Consistent marginals for the spin-(½, 1) XX bond-alternating chain with rhombic anisotropy and a staggered field along z

Each cell n ∈ ℤ has spins aₙ and bₙ of lengths ½ and 1 (ħ = 1), and

H = Σₙ [aˣₙbˣₙ + aʸₙbʸₙ − 1.5 (bˣₙaˣₙ₊₁ + bʸₙaʸₙ₊₁) − 0.25 [(bˣₙ)² − (bʸₙ)²] + 0.5 aᶻₙ − 0.5 bᶻₙ].

Bound the ground-state energy per cell, e, by requiring a cluster's density matrix to look translation invariant.

Gaps and percentages come from the printed, rounded numbers, unless stated otherwise.

On the consecutive sites b₁, a₂, b₂, a₃, b₃ (written b₁…b₃), sharing each term equally among its copies gives

K = (1/2) (aˣ₂bˣ₂ + aʸ₂bʸ₂ + aˣ₃bˣ₃ + aʸ₃bʸ₃) − (3/4) (bˣ₁aˣ₂ + bʸ₁aʸ₂ + bˣ₂aˣ₃ + bʸ₂aʸ₃) − (1/12) [(bˣ₁)² − (bʸ₁)² + (bˣ₂)² − (bʸ₂)² + (bˣ₃)² − (bʸ₃)²] + (1/4) (aᶻ₂ + aᶻ₃) − (1/6) (bᶻ₁ + bᶻ₂ + bᶻ₃),

whose translates add up to H. The sectors of K begin at −1.73085 for even parity of the number of steps down from all spins up and −1.716 for odd. So e ≥ −1.7309 (bounds are verified and rounded outwards). Averaged over translations, the true state has the same reduced density matrix (marginal) on b₁a₂b₂ and b₂a₃b₃, and minimizing ⟨K⟩ under that condition raises the bound to −1.6982. To see what matters, each row below requires one more operator to have the same mean on all its copies in the cluster. Each was picked for its gain and simplicity, from up to 13 tried at that step.

operator | copies' means in the previous optimal density matrix | e ≥ | part of the full gain so far | lost if only this row is dropped (from unrounded values)
(bᶻₙ)² | 0.72, 0.67, 0.84 | −1.7171 | 42% | 0.9%
aˣₙbˣₙ + aʸₙbʸₙ | −0.419, −0.484 | −1.7141 | 51% | 6%
bᶻₙ | 0.545, 0.471, 0.540 | −1.7114 | 60% | 36%
(bˣₙ)² − (bʸₙ)² | 0.31, 0.25, 0.36 | −1.7037 | 83% | 27%
bˣₙaˣₙ₊₁ + bʸₙaʸₙ₊₁ | 0.570, 0.548 | −1.7020 | 88% | 2%
bᶻₙaᶻₙ₊₁(bᶻₙ₊₁)² | −0.173, −0.164 | −1.7017 | 89% | 2%
bˣₙaˣₙ₊₁(bᶻₙ₊₁)² | 0.241, 0.235 | −1.7013 | 91% | 1%

The multipliers of these conditions add terms that cancel between translates. Rounded, they give the certificate

K′ = 0.6 (aˣ₂bˣ₂ + aʸ₂bʸ₂) + 0.4 (aˣ₃bˣ₃ + aʸ₃bʸ₃) − 0.66 (bˣ₁aˣ₂ + bʸ₁aʸ₂) − 0.84 (bˣ₂aˣ₃ + bʸ₂aʸ₃) − 0.04 [(bˣ₁)² − (bʸ₁)²] − 0.23 [(bˣ₂)² − (bʸ₂)²] + 0.02 [(bˣ₃)² − (bʸ₃)²] + 0.25 aᶻ₂ + 0.25 aᶻ₃ − 0.08 bᶻ₁ − 0.42 bᶻ₂ − 0.06 (bᶻ₁)² + 0.06 (bᶻ₂)² − 0.12 bᶻ₁aᶻ₂(bᶻ₂)² + 0.12 bᶻ₂aᶻ₃(bᶻ₃)² + 0.12 bˣ₁aˣ₂(bᶻ₂)² − 0.12 bˣ₂aˣ₃(bᶻ₃)².

The sectors of K′ begin at −1.70271 for even parity and −1.700 for odd. So e ≥ −1.7028. The last row's −1.7013 uses the multipliers before rounding, and the full −1.6982 uses all the conditions, in separate certificates.

Matrix-product states of bond dimension χ give e ≤ −1.676 (χ = 2), −1.6798 (χ = 4) and −1.6800 (χ = 8 to 32). The best product state found has −1.4898, so the correlation energy is about 0.1902. The table's three lower bounds impose no condition, equal means for the terms of H, and equal marginals. The gap from the third to −1.6800 is given relative to the correlation energy.

best cluster tried of each length | states | no condition | terms of H | marginals | gap | time
b₁a₂b₂ | 18 | −1.755 | −1.742 | −1.742 | 33% | 0.02 s
a₁…b₂ | 36 | −1.875 | −1.739 | −1.736 | 29% | 0.03 s
b₁…b₃ | 108 | −1.7309 | −1.704 | −1.6982 | 9.6% | 0.09 s
a₁…b₃ | 216 | −1.794 | −1.7022 | −1.697 | 8.9% | 0.3 s
a₁…a₄ | 432 | −1.770 | −1.6981 | −1.6885 | 4.5% | 3 s

Hence −1.6885 ≤ e ≤ −1.6800. The lower bound comes from the marginals on a₁…a₄, by a separate certificate that is not printed. On a₁…a₄, operators outside H close 53% of the gap left at −1.6981.

uncertified mean | optimum on 5 spins | on 7 | trial state
aˣₙbˣₙ + aʸₙbʸₙ | −0.444 | −0.436 | −0.447
bˣₙaˣₙ₊₁ + bʸₙaʸₙ₊₁ | 0.555 | 0.554 | 0.563
(bˣₙ)² − (bʸₙ)² | 0.297 | 0.304 | 0.293
aᶻₙ | −0.148 | −0.151 | −0.151
bᶻₙ | 0.547 | 0.539 | 0.479
(bᶻₙ)² | 0.675 | 0.674 | 0.637
bᶻₙaᶻₙ₊₁(bᶻₙ₊₁)² | −0.184 | −0.181 | −0.155
bˣₙaˣₙ₊₁(bᶻₙ₊₁)² | 0.245 | 0.247 | 0.236

The optimum has entropy 0.91 bits on b₁…b₃ but 1.28 on b₁a₂b₂, a drop that no translation-invariant state can have. On a₁…a₄ the drop is 0.50 bits.

With coefficient g on O = −aᶻₙ + bᶻₙ, equal marginals within a₁…b₃ and freshly optimized trial states with χ ≤ 16 give:

g | e ≥ | e ≤ | product state | gap | ⟨O⟩ at the optimum | in the trial state
−0.25 | −1.5755 | −1.5670 | −1.4085 | 5.4% | 0.272 | 0.291
−0.5 | −1.697 | −1.6800 | −1.4898 | 8.9% | 0.702 | 0.630
−0.75 | −1.902 | −1.888 | −1.624 | 5.3% | 0.927 | 0.958
−1 | −2.1534 | −2.1457 | −1.8079 | 2.3% | 1.074 | 1.092
−1.5 | −2.7386 | −2.7361 | −2.3213 | 0.60% | 1.246 | 1.252